Building the Kantorovich potential of three electrons on 10 sites of a kagome lattice

A finite lattice model has three electrons, at most one per site. Along two unit vectors at 60°, the sites are A (1,0), B (2,0), C (3,0), D (4,0), E (5,0), F (0,1), G (2,1), H (4,1), J (1,2), K (2,2):

   A B C D E
  F   G   H
     J K

The screened pair energy 120 exp(−r/5)/r is rounded to w = 98, 49, 40, 27, 22, 17, 16, 13, 10 at squared distances r² = 1, 3, 4, 7, 9, 12, 13, 16, 21. The mean occupations are ρ = A 0.2, B 0.1, C 0.4, D 0.5, E 0.3, F 0.5, G 0.1, H 0.5, J 0.3, K 0.1. A plan is a mixture of configurations (lists of occupied sites) with these means, and V is the least mean repulsion of any plan. No quantum state with these occupations has less.

The pair energies are
   B  C  D  E  F  G  H  J  K
A 98 40 22 13 98 49 16 40 27
B    98 40 22 49 98 27 49 40
C       98 40 27 98 49 40 49
D          98 16 49 98 27 40
E             10 27 98 17 27
F                40 13 49 27
G                   40 98 98
H                      27 49
J                         98

Given any potential u on the sites, call a configuration's repulsion minus its sum of u its net energy. If c is the lowest of the 120 net energies, averaging gives V ≥ c + Σ u_i ρ_i. Start from the Hartree potential Σ_{j≠i} w_ij ρ_j, rounded: u = A 117, B 152, C 144, D 151, E 134, F 74, G 171, H 127, J 105, K 134. The lowest is AEG, with c = 89 − 117 − 134 − 171 = −333, so V ≥ −333 + 374.4 = 41.4.

If every lowest configuration has at most k electrons in a set S, but ρ(S) > k, raising u on S by δ gains δ(ρ(S) − k), until a fuller configuration ties. Each step scans many sets for an S with a large gain. It lists the configurations that are lowest, then one that ties with them soonest and its present net energy.
1. S = CFHJ has ρ = 1.7 but gets none from AEG. AGH has 1 there, at 105 − 117 − 171 − 127 = −310, so δ = 23. Now u = (117, 152, 167, 151, 134, 97, 171, 150, 128, 134), c = −333, V ≥ 80.5.
2. S = DEH has ρ = 1.3 but gets 1 from AEG, AGH. EGH has 2 there, at 165 − 134 − 171 − 150 = −290, so δ = 43. Now u = (117, 152, 167, 194, 177, 97, 171, 193, 128, 134), c = −376, V ≥ 93.4.
3. S = ADFJK has ρ = 1.6 but gets at most 1 from AEG, AGH, EGH. ADH has 2 there, at 136 − 117 − 194 − 193 = −368, so δ = 8. Now u = (125, 152, 167, 202, 177, 105, 171, 193, 136, 142), c = −384, V ≥ 98.2.
4. S = F has ρ = 0.5 but gets none from ADH, AEG, AGH. CFH has 1 there, at 89 − 167 − 105 − 193 = −376, so δ = 8. Now u = (125, 152, 167, 202, 177, 113, 171, 193, 136, 142), c = −384, V ≥ 102.2.
5. S = DFJK has ρ = 1.4 but gets at most 1 from ADH, AEG, AGH, CFH, EFG, FGH. DFG has 2 there, at 105 − 202 − 113 − 171 = −381, so δ = 3. Now u = (125, 152, 167, 205, 177, 116, 171, 193, 139, 145), c = −387, V ≥ 103.4.
6. S = ABFJ has ρ = 1.1 but gets 1 from ADH, CFH, DFG, DFH, EFG, FGH. BHJ has 2 there, at 103 − 152 − 193 − 139 = −381, so δ = 6. Now u = (131, 158, 167, 205, 177, 122, 171, 193, 145, 145), c = −393, V ≥ 104.
7. S = BCDEK has ρ = 1.4 but gets at most 1 from ADH, BHJ, CFH, DFG, DFH, EFG, FGH. ADK has 2 there, at 89 − 131 − 205 − 145 = −392, so δ = 1. Now u = (131, 159, 168, 206, 178, 122, 171, 193, 145, 146), c = −394, V ≥ 104.4.

The lowest configurations can now be mixed into ρ, and such a plan attains the bound:
probability | configuration | repulsion | sum of u
0.2 | CEJ | 40 + 40 + 17 = 97 | 491
0.2 | CFH | 27 + 49 + 13 = 89 | 483
0.2 | DFH | 16 + 98 + 13 = 127 | 521
0.1 | ADH | 22 + 16 + 98 = 136 | 530
0.1 | ADK | 22 + 27 + 40 = 89 | 483
0.1 | BDJ | 40 + 49 + 27 = 116 | 510
0.1 | EFG | 10 + 27 + 40 = 77 | 471
Hence V = 0.2·97 + 0.2·89 + 0.2·127 + 0.1·136 + 0.1·89 + 0.1·116 + 0.1·77 = 104.4, which is 82.93 below the mean field, Σ_{i<j} w_ij ρ_i ρ_j = 187.33. Relative to that 82.93, the gap was 76% initially, 13% after step 2, 2.7% after step 4 and 0.48% after step 6.

Other starting points would have given:
trial potential | u, rounded | lowest | V ≥ | gap
zero | 0, 0, 0, 0, 0, 0, 0, 0, 0, 0 | EFK | 64 | 49%
the Fermi–Amaldi potential, 2/3 of Σ_{j≠i} w_ij ρ_j | 78, 101, 96, 101, 90, 49, 114, 85, 70, 90 | AEG | 57 | 57%
the potential of ρ less the one unit of charge nearest the site (its own first) | 50, 74, 85, 102, 66, 40, 82, 78, 61, 71 | ADK | 80.8 | 28%